Exactly solvable pieces for the mixed-spin (1, 1/2) Heisenberg model on a planar tiling (4³; 4⁴; 4⁸), J = (1, 1/2)

Spins 1 (A and C sites) and 1/2 (B sites) sit on an infinite planar tiling with the polygons (4³; 4⁴; 4⁸) around its vertices. Its 2D cell has six sites (A, B, C1 to C4), and C1(1,0) is C1 shifted by (1,0) cells. Each cell's twelve bonds form two symmetry classes:
class 1, J₁ = 1: A–C1, A–C1(1,0), A–C2, A–C2(0,1), A–C3, A–C3(1,0), A–C4, A–C4(0,1) (making a connected net)
class 2, J₂ = 1/2: B–C1, B–C2, B–C3(0,−1), B–C4(−1,0) (making four-arm stars)
H = Σ J Sᵢ·Sⱼ counts each bond once, with ħ = 1. Bound the ground-state energy per site, e.

Decimal bounds are rounded outwards (lower ones down, upper ones up). Gaps and percentages come from the printed numbers.

Let cₖ be the mean of ⟨S·S⟩ over class k. The classes have 4/3 and 2/3 bonds per site, so e = (4/3)c₁ + (1/3)c₂. An operator inequality on a small piece, averaged over its symmetry copies, constrains c₁ and c₂ in any state. Minimizing e under such constraints gives a lower bound. A piece's sites are numbered as listed, and a sum of spins shares its letter with its quantum number.

Single bonds allow −2 ≤ c₁ ≤ 1 for spins 1 and 1 and −1 ≤ c₂ ≤ 1/2 for spins 1/2 and 1, so e ≥ −3, with the optimum c = (−2, −1).

Stars.
(a) On the four-arm star {B, C1, C2, C3(0,−1), C4(−1,0)}, K = S₂+S₃+S₄+S₅ and T = S₁+K give S₁·K = (1/2)T(T+1) − (1/2)K(K+1) − 3/8, with minimum −5/2 at (K, T) = (4, 7/2) (next −2 at (3, 5/2), then −3/2 at (2, 3/2)). Its four bonds of class 2 give 4c₂ ≥ −5/2, which the last optimum's −4 violates.
(b) On the eight-arm star {A, C1, C2, C3, C4, C1(1,0), C2(0,1), C3(1,0), C4(0,1)}, K = S₂+…+S₉ and T = S₁+K give S₁·K = (1/2)T(T+1) − (1/2)K(K+1) − 1, with minimum −9 at (K, T) = (8, 7) (next −8 at (7, 6), then −7 at (6, 5)). Its eight bonds of class 1 give 8c₁ ≥ −9, which the last optimum's −16 violates.
By (a) and (b), e = (1/12)(4c₂) + (1/6)(8c₁) ≥ −5/24 − 3/2 = −41/24, now at c = (−9/8, −5/8).

Complete multipartite pieces.
(c) On the square {B, A, C1, C2} (opposite corners first), K = S₁+S₂, L = S₃+S₄ and T = K+L give K·L = (1/2)T(T+1) − (1/2)L(L+1) − (1/2)K(K+1), with minimum −9/2 at (K, L, T) = (3/2, 2, 1/2) (next −3 at (3/2, 2, 3/2)). Its bonds 2–3, 2–4 (class 1) and 1–3, 1–4 (class 2) give 2c₁ + 2c₂ ≥ −9/2, which the last optimum's −7/2 satisfies.
They gain nothing, as c = (−9/8, −5/8) still satisfies both inequalities kept for these pieces. The other is 4c₁ ≥ −6, from equal weights on the square {A, A(1,0), C1(1,0), C3(1,0)} (opposite corners first).

Trial states give upper bounds.
Put C1, C2, C3 and C4 down and A and B up in every cell. Then 8 of 8 and 4 of 4 bonds are antiparallel, so c = (−1, −1/2) and e ≤ −3/2 = −1.5.
On each antiparallel bond, with i up and j down, now apply exp(−2iθ SˣᵢSʸⱼ), and write s = sin θ, u = cos θ. These gates commute, and a partner of spin S shortens a site's mean spin by u^(2S). Summing 2S over a site's partners gives m = 16 (A), 8 (B) and 5 (C1, C2, C3, C4). With g = uᵐ⁻¹, a gated bond's ⟨S·S⟩ is multiplied by gᵢgⱼ + s(gᵢ + gⱼ):
  c₁ = −u¹⁹ − su⁴ − su¹⁵
  c₂ = −(1/2)u¹¹ − (1/2)su⁴ − (1/2)su⁷
At s = 0.1, c ≈ (−1.09969, −0.57039) and e ≤ −1.6563.

Each row keeps the pieces above it, except in the last column. Gaps run from the exact fractions above to the −1.6563 of the gated state, relative to its magnitude.
pieces added | inequalities kept for these pieces (the strongest for each left side) | e ≥ | gap | e ≥ from these and single bonds
single bonds | 4 | −3.0000 | 81% | −3.0000
stars | 4 | −1.7084 | 3.1% | −1.7084
complete multipartite pieces | 2 | −1.7084 | 3.1% | −2.2500
The last column also rests on:
  for complete multipartite pieces, e = (1/6)(2c₁ + 2c₂) + (1/4)(4c₁) ≥ −3/4 − 3/2 = −9/4
Of the inequalities kept in all rows together, two aren't printed above, as no bound in the table needs them.

So −1.7084 ≤ e ≤ −1.6563. The gated state leaves slack 0.2184 in (a) and 0.2025 in (b). Multiplied by 1/12 and 1/6, that is 35% and 65% of the gap of 0.0521. With e ≤ −1.6563, single bonds and the lettered inequalities force −1.125 ≤ c₁ ≤ −1.085; −0.625 ≤ c₂ ≤ −0.468. Separable pairs have c₁ ≥ −1, so there are entangled bonds in class 1.